Casimir inequalities for the spin-(2, 3/2) Heisenberg chain

Each cell n ∈ ℤ has spins aₙ and bₙ of lengths 2 and 3/2 (ħ = 1), and

H = Σₙ [aₙ·bₙ + bₙ·aₙ₊₁].

Bound the ground-state energy per cell, e, in exact rationals by adding angular momenta.

Bounds and percentage ranges are rounded outwards (lower ends down, upper ends up), but a fraction's decimal after ≈ is rounded to the nearest. The gap and percentages come from the printed bounds.

Averaged over n, let x = ⟨aₙ·bₙ + bₙ·aₙ₊₁⟩/2, so that e = 2x. A block here is two groups of spins, with one coupling inside each and one between them. The pairs in a group of total length A add up to [A(A + 1) − Σs(s + 1)]/2, and groups of lengths A ≥ B have a scalar product in [−B(A + 1), AB]. A block's lowest level, averaged over its images under the lattice's symmetries, is a linear inequality on the means, and a linear program combines these.

Single bonds give x ≥ −9/2, so e ≥ −9.

Blocks of three spins:
- b₁·(a₁ + a₂) ≥ −3/2×(4 + 1), so x ≥ −15/4 (the last optimum had −9/2).
Then e = 2x ≥ −15/2 = −7.5. An optimal point is x = −15/4. Such blocks of four, five or six gain nothing in x alone.

All two-group blocks of up to six among seven consecutive spins (ordered a₁, b₁, a₂, …), with 9 unknowns, stay at −15/2.

From above, take products of blocks in which two groups at full length are coupled to their least total spin. The projection theorem gives the moments, and a bond between blocks has their product. Periods of 1, 2, 3 and 4 cells were searched.
- Single spins, repeated every cell: point a₁ up and b₁ down. Then x = −3, so e ≤ −6.
- Pairs: nothing lower was found.
- Up to five spins, repeated every two cells: couple a₁ + a₂ (spin 4) with b₁ to total spin 5/2, pointing up, so that, for example, ⟨a₁·b₁⟩ = −15/4, ⟨aᶻ₁⟩ = 25/14 and ⟨bᶻ₁⟩ = −15/14; point b₂ down. Then x = (−2×15/4 − 2×75/28)/4 = −45/14, so e ≤ −45/7 ≈ −6.4286.

Numerically, locally translation-invariant density matrices on 6 spins certify e ≥ −7.329 (3 s for the best cluster tried), and a matrix-product state of bond dimension 32 certifies e ≤ −7.250 (0.8 s). The gap between the rational bounds −15/2 and −45/7 is 1.07, about 15% of |e| ≈ 7.250. By the numerical bounds, the rational lower bound's own error is 15 to 24% of that gap.

The matrix-product state has x = −3.625 (uncertified).